Heisenberg network of six spins with a mode that reaches three spins

With Pauli matrices X, Y, Z, and no cut-off on the quanta, whose energy is the unit,
H = h + a†a + gV(a + a†), g = 0.4,
h = X₁X₂ + Y₁Y₂ + Z₁Z₂ + X₂X₃ + Y₂Y₃ + Z₂Z₃ + X₂X₆ + Y₂Y₆ + Z₂Z₆ + X₃X₄ + Y₃Y₄ + Z₃Z₄ + X₄X₅ + Y₄Y₅ + Z₄Z₅ + X₅X₆ + Y₅Y₆ + Z₅Z₆,
V = Z₃ + Z₄ + Z₆.
Enclose the lowest energy E.

Bounds, which may include a small safety margin, are rounded outwards (lower ones down, upper ones up). Gaps come from the printed numbers.

h has the lowest level −10.000. With |A|² = A†A, dropping |a + gV|² leaves h − 0.16V² ≥ −10.178, where
V² = 3 + 2(Z₃Z₄ + Z₃Z₆ + Z₄Z₆).
The bound ignores the commutators
C = [h, V] = −2i(X₂Y₃ − Y₂X₃ + X₂Y₆ − Y₂X₆ − X₄Y₅ + Y₄X₅ + X₅Y₆ − Y₅X₆),
D = [V, C] = −4(X₂X₃ + Y₂Y₃ + X₂X₆ + Y₂Y₆ + X₄X₅ + Y₄Y₅ + X₅X₆ + Y₅Y₆),
C†C = 32 − 8(Z₂Z₃ − X₂X₅ − Y₂Y₅ + Z₂Z₆ − X₃X₆ − Y₃Y₆ + Z₄Z₅ − X₄X₆ − Y₄Y₆ + Z₅Z₆) − 8(X₂Y₃X₄Y₅ − X₂Y₃Y₄X₅ − Y₂X₃X₄Y₅ + Y₂X₃Y₄X₅ − X₂Y₃X₅Y₆ + X₂Y₃Y₅X₆ + Y₂X₃X₅Y₆ − Y₂X₃Y₅X₆ + X₂X₄Y₅Y₆ − X₂Y₄X₅Y₆ − Y₂X₄Y₅X₆ + Y₂Y₄X₅X₆).

Eigenstates have ⟨[H, Va]⟩ = ⟨(C − V)a − gV²⟩ = 0. Adding cg times this and its adjoint turns the square into |a + g(1 − c)V − gcC|², and leaves h − g²[(1 + c²)V² − c(1 − c)D + c²C†C]. Its lowest level, a lower bound on E for any c, is at least −10.128 at c = 0.03, −10.105 at 0.05, −10.079 at 0.1, −10.101 at 0.15 and −10.172 at 0.2 (near the best of eleven values tried, 20 ms in all). For c = 0.1 the operator is
h − 0.1616V² + 0.0144D − 0.0016C†C = −0.536 + X₁X₂ + Y₁Y₂ + Z₁Z₂ + X₃X₄ + Y₃Y₄ + 0.9424(X₂X₃ + Y₂Y₃ + X₂X₆ + Y₂Y₆ + X₄X₅ + Y₄Y₅ + X₅X₆ + Y₅Y₆) + 1.0128(Z₂Z₃ + Z₂Z₆ + Z₄Z₅ + Z₅Z₆) − 0.0128(X₂X₅ + Y₂Y₅ + X₃X₆ + Y₃Y₆ + X₄X₆ + Y₄Y₆) + 0.6768Z₃Z₄ − 0.3232(Z₃Z₆ + Z₄Z₆) + 0.0128(X₂Y₃X₄Y₅ − X₂Y₃Y₄X₅ − Y₂X₃X₄Y₅ + Y₂X₃Y₄X₅ − X₂Y₃X₅Y₆ + X₂Y₃Y₅X₆ + Y₂X₃X₅Y₆ − Y₂X₃Y₅X₆ + X₂X₄Y₅Y₆ − X₂Y₄X₅Y₆ − Y₂X₄Y₅X₆ + Y₂Y₄X₅X₆).

The adiabatic bound works with the coordinate q = (a + a†)/2 instead. The zero-point energy of an oscillator of frequency κ gives a†a ≥ (1 − κ²)q² − (1 − κ)/2, and what is left can be minimized at each q. The lowest level of h + 0.8qV is concave in q, so it lies above its chords, and its slope is at most 2.4 in size. At q = 0, ±0.2, …, ±1.4 it is at least −10.001, −10.009, −10.035, −10.079, −10.139, −10.215, −10.389, −10.742. With κ = 0.65 the worst piece is −10.001 − 0.04q + 0.5775q² − 0.175, at q ≈ 0.035, so E ≥ −10.177. A finer and wider grid gives −10.151 at κ = 0.7, and a coherent state at q = 0 gives E ≤ −9.999.

Ritz gives −10.0374 with 1 quantum, −10.03944 with 2 and −10.0395929 with 4. From below, E ≥ x if every 64×64 pivot Fₙ = h + n − x − (n + 1)g²VFₙ₊₁⁻¹V is positive, where a completed square shows Fₙ ≥ n/2 for large n. With that and Ritz at 17 quanta, E is in [−10.0395937, −10.0395936] (90 ms). Relative to the shift from h's level (≈ 0.0396) the gaps are 350% (square), 100% (commutator) and 281% (adiabatic).

uncertified means | h | V² | D | C†C
lowest level at c = 0 | −10.00 | 1.14 | 12.20 | 46.09
at c = 0.1 | −10.00 | 1.13 | 12.08 | 46.10
Ritz state, with ⟨a†a⟩ ≈ 0.014 | −9.97 | 1.12 | 12.03 | 46.05

As g varies, with the lower bounds on the left:
g | square | commutator (c) | adiabatic (κ) | E | coherent state
0.1 | −10.011 | −10.005 (0.1) | −10.008 (0.985) | [−10.003, −10.002] | −9.999
0.2 | −10.044 | −10.019 (0.1) | −10.031 (0.94) | [−10.010, −10.009] | −9.999
0.3 | −10.100 | −10.044 (0.1) | −10.076 (0.85) | [−10.022, −10.021] | −9.999
0.4 | −10.178 | −10.079 (0.1) | −10.151 (0.7) | [−10.040, −10.039] | −9.999
0.6 | −10.456 | −10.210 (0.1) | −10.562 (0.1) | [−10.135, −10.134] | −10.088
0.8 | −12.390 | −12.120 (0.05) | −12.477 (0.05) | [−12.021, −12.020] | −11.989